Testing the harmonic approximation for a linear rotor in an axial field

A linear rotor has H = L² + V with V = 16 cos²θ − 16 cos³θ, in units of its rotational constant. E₀ is its lowest energy. Let C be the estimate of E₀ from the harmonic approximation at the minimum of V. Prove or refute the claim E₀ ≥ C.

Bounds are rounded outwards (lower ones down, upper ones up), and in the proof C is rounded towards E₀. Gaps and percentages come from the rounded numbers as printed.

The ground state has no node, so work among functions of θ alone. Here ∇²ψ = ψ″ + ψ′ cot θ, with weight sin θ. With c = cos θ ∈ [−1, 1], V = 16c² − 16c³.

V is least at θ = 0, where V ≈ 8θ², a 2-dimensional oscillator. So C = 2√8 = 4√2 > 5.65.

Take ψ = 1 + c, so that ψ′ = −sin θ. Averaging over the normalized measure, ⟨cⁿ⁺²⟩/⟨cⁿ⟩ = (n + 1)/(n + 3) and odd moments vanish, so ⟨c²⟩ = 1/3 and ⟨c⁴⟩ = 1/5. Then
  norm = ⟨c² + 2c + 1⟩ = 1/3 + 1 = 4/3
  kinetic = ⟨−c² + 1⟩ = −1/3 + 1 = 2/3
  potential = ⟨−16c⁵ − 16c⁴ + 16c³ + 16c²⟩ = −16/5 + 16/3 = 32/15
and E₀ ≤ (2/3 + 32/15)/(4/3) = 21/10 = 2.1. That is less than C, so the claim is false.

A valid lower bound. For real W(θ), integrating ‖ψ′ + Wψ‖² by parts gives H = A†A + U, with A = d/dθ + W and U = V + div W − W², where div W = W′ + W cot θ. As A†A ≥ 0, E₀ ≥ inf U, and a number lies under U if the difference can be written with no negative term. With W = (bc² + ac) sin θ, U = b²c⁶ + 2abc⁵ + (a² − b²)c⁴ + (−2ab + 4b − 16)c³ + (−a² + 3a + 16)c² − 2bc − a, and inf U is largest near a = −1.85 and b = 2.39. For W = (2c² − 3c/2) sin θ,
  div W = 8c³ − 9c²/2 − 4c + 3/2 and W² = −4c⁶ + 6c⁵ + 7c⁴/4 − 6c³ + 9c²/4
  U = 4c⁶ − 6c⁵ − 7c⁴/4 − 2c³ + 37c²/4 − 4c + 3/2
  U − 1 = (1 − c)[(c − 1/4)²[4(c + 1/2)²(1 − c) + (c + 20/3)] + (1/12)(c + 1/2)²] ≥ 0
so E₀ ≥ 1.

So 1.00 ≤ E₀ ≤ 2.10, a gap of 55% of the zero-point energy. Numerically (uncertified) E₀ ≈ 1.985. On the same scale the lower bound misses it by 50%, and the upper by 5.8%. C ≈ 5.657 lies above the numerical E₀ by 185% of that scale.